Inner projections for two electrons on a sphere around a magnetic monopole, with truncated Coulomb repulsion

Two electrons on a sphere that is pierced evenly by one flux quantum have H = ½(π₁² + π₂²) + V, with V = 20/(1 + r) along the chord r, for unit radius. The π are kinetic momenta, every Landau level is kept, and there is no Zeeman term. E is the second level with total angular momentum 0, whose states are spatially antisymmetric.

Bounds are rounded outwards (lower ones down, upper ones up). Gaps come from the printed numbers.

Write the state as f(r) times the free state in the lowest Landau level. On f, H = 1/2 + K + V, and means ⟨…⟩ have the weight r³ on [0, 2]. Here Krᵏ = ¼k(k + 4) rᵏ − k(k + 2) rᵏ⁻², so Kr² = −8 + 3r² and Kr³ = −15r + (21/4)r³. Its levels are 0, 3, 8, 15, 24, … ⟨Krᵏ⟩ = 0 and ⟨r⟩ = 8/5 give ⟨r²⟩ = 8/3, ⟨r³⟩ = 32/7, ⟨r⁴⟩ = 8, ⟨r⁵⟩ = 128/9, ⟨r⁶⟩ = 128/5 and ⟨r⁷⟩ = 512/11.

Schwarz's inequality gives V ≥ |g⟩⟨g|/⟨g²/V⟩ for any g. Choosing g = (K − ε)f makes this weaker repulsion solvable: it lifts as many of K's levels above ε as the quadratic form G = ⟨fg⟩ + ⟨g²/V⟩ has negative directions. Try f = 1 − (3/8)r², with Kf = 3 − (9/8)r² and 1/V = (1 + r)/20:
⟨f²⟩ = ⟨1 − (3/4)r² + (9/64)r⁴⟩ = 1 − 2 + 9/8 = 1/8
⟨(1 + r)f²⟩ = ⟨1 + r − (3/4)r² − (3/4)r³ + (9/64)r⁴ + (9/64)r⁵⟩ = 83/280.
So G = (83/5600)(ε − 3)² − (1/8)(ε − 3), negative from 3.000 to 11.434. K's next level is 8, so this proves only E − 1/2 ≥ 8.

At ε = 11.679, two of three levels must be lifted:
f = 1 − 1.358r² + 0.5752r³
g = −0.815 − 8.628r + 11.786082r² − 3.6979608r³
⟨fg⟩ ≈ −0.08467
⟨g²/V⟩ ≈ 0.03925;
f = 1 + 1.64r² − 1.124r³
g = −24.799 + 16.86r − 14.23356r² + 7.226196r³
⟨fg⟩ ≈ −7.570586
⟨g²/V⟩ ≈ 7.569943.
G ≈ [[−0.04542, −9.49×10⁻⁶], [−9.49×10⁻⁶, −0.000643]] is negative definite, so E − 1/2 ≥ 11.679. Bazley's projection on 2, 3, 4, 8 and 16 of K's eigenfunctions gives 8.000, 11.68117, 11.68127, 11.681659 and 11.68168353.

Building f from the first n of 1, r², r³, …, with Rayleigh–Ritz in the same, encloses E − 1/2. Gaps are relative to V's shift of this level, about 8.68.
n | lower | upper | gap | time
3 | 11.6797 | 11.6863 | 0.076% | 20 ms
4 | 11.68154 | 11.68179 | 0.0029% | 20 ms
6 | 11.6816831 | 11.6816845 | 1.6×10⁻⁵% | 30 ms
8 | 11.681684178 | 11.681684196 | 2.1×10⁻⁷% | 40 ms
So 12.181684178 ≤ E ≤ 12.181684196.